A two-dimensional donor in a three-quarter disc with a Neumann wall: Temple and Lehmann bounds

In effective atomic units, H = −½∇² − 1/r acts in the 2D continuum region r < 1.5, 0 < φ < 3π/2, with ∂ψ/∂r = 0 at r = 1.5 and ψ = 0 on the flat part of the boundary. The wave function is regular at r = 0. Enclose E, the lowest level with the angular factor sin(2φ/3). Levels are counted within that sector.

Bounds, including intermediate ones, are rounded outwards (lower ones down, upper ones up). Gaps and percentages come from the printed numbers.

If E < ρ ≤ E₂, the second level, then (H − E)(H − ρ) ≥ 0. That gives Temple's E ≥ ⟨H⟩ − variance/(ρ − ⟨H⟩) whenever ⟨H⟩ < ρ. A polynomial with one node whose local energy Hψ/ψ is proved to exceed 3.41 shows that E₂ does too. Rounding down, take ρ = 3.4.

The angular factor is an eigenfunction of the angular Laplacian with eigenvalue −4/9. Put r = 1.5x and write the radial function as r^(2/3) f(x). On 0 < x < 1,
  Hf = [−6x f″ − 14f′ − 18f]/(27x).
The measure is x^(7/3) dx, and f needs f′(1) = −(2/3)f(1). The first three basis functions are
  f₁ = 5 − 2x,  Hf₁ = −(62/27)/x + 4/3
  f₂ = 8x − 5x²,  Hf₂ = −(112/27)/x + 56/27 + (10/3)x
  f₃ = 11x² − 8x³,  Hf₃ = −440/27 + (142/9)x + (16/3)x²
i, j | ⟨fᵢ, fⱼ⟩ | ⟨fᵢ, Hfⱼ⟩ | ⟨Hfᵢ, Hfⱼ⟩
1, 1 | 189/52 | −982/455 | 15851/8505
1, 2 | 12339/3952 | −33/20 | 36194/15795
2, 2 | 1161/418 | −2263/2470 | 240041/63180
1, 3 | 9045/3344 | −1303/988 | 222434/110565
2, 3 | 5157/2090 | −2699/5434 | 4621187/1200420
3, 3 | 783/350 | 471/10450 | 14618933/2640924

Alone, f₁ has ⟨H⟩ = −3928/6615 ≈ −0.59380 and variance 0.1602. Subtracting 0.1602/3.994 ≈ 0.04011 gives E ≥ −0.6340.
The 2×2 secular equation ε² − 2.82103ε − 2.14765 ≈ 0 has roots −0.62349 and 3.4446 (rounded up), so E ≤ −0.62349. Lehmann's vector, which maximizes the Temple bound, is near
  f = 2f₁ − f₂ = 10 − 12x + 5x²,
  Hf = −(4/9)/x + 16/27 − (10/3)x,
with ⟨H⟩ ≈ −0.6110 and variance 0.05935. Subtracting 0.05935/4.011 ≈ 0.0148 gives E ≥ −0.6258.
The 3×3 secular equation ε³ − 15.7855ε² + 34.3357ε + 27.8294 ≈ 0 has roots −0.62426, 3.4362 and 12.974 (rounded up), so E ≤ −0.62426. Lehmann's vector is near
  f = 31f₁ − 17f₂ + 3f₃ = 155 − 198x + 118x² − 24x³,
  Hf = −(2/3)/x − 1156/27 − (28/3)x + 16x²,
with ⟨H⟩ ≈ −0.62210 and variance 0.008803. Subtracting 0.008803/4.022 ≈ 0.00219 gives E ≥ −0.62429.

More polynomials close the gap, which is given relative to Δ = E₂ − E ≈ 4.04:
functions | Ritz upper | Temple with Ritz's vector | Lehmann lower | gap/Δ | seconds
1 | −0.593 | −0.634 | −0.634 | 0.010 | 0.001
2 | −0.6234 | −0.6274 | −0.6257 | 5.7e-4 | 0.002
3 | −0.624261 | −0.624411 | −0.624285 | 5.9e-6 | 0.003
4 | −0.6242751 | −0.6242775 | −0.6242768 | 4.2e-7 | 0.004
6 | −0.624275256055 | −0.624275256211 | −0.624275256151 | 2.4e-11 | 0.006

At ρ = 3.4, raising the lower bound from −0.624285 to −0.624275256151 closes 41% of the 3-function gap.

The sector's lowest level of H + g/r is concave in g, with slope ⟨1/r⟩. Local-energy bounds put it above −0.5124 at g = 0.1, above −0.7380 at g = −0.1 and below −0.6242 at g = 0. The two chords give 1.118 ≤ ⟨1/r⟩ ≤ 1.138.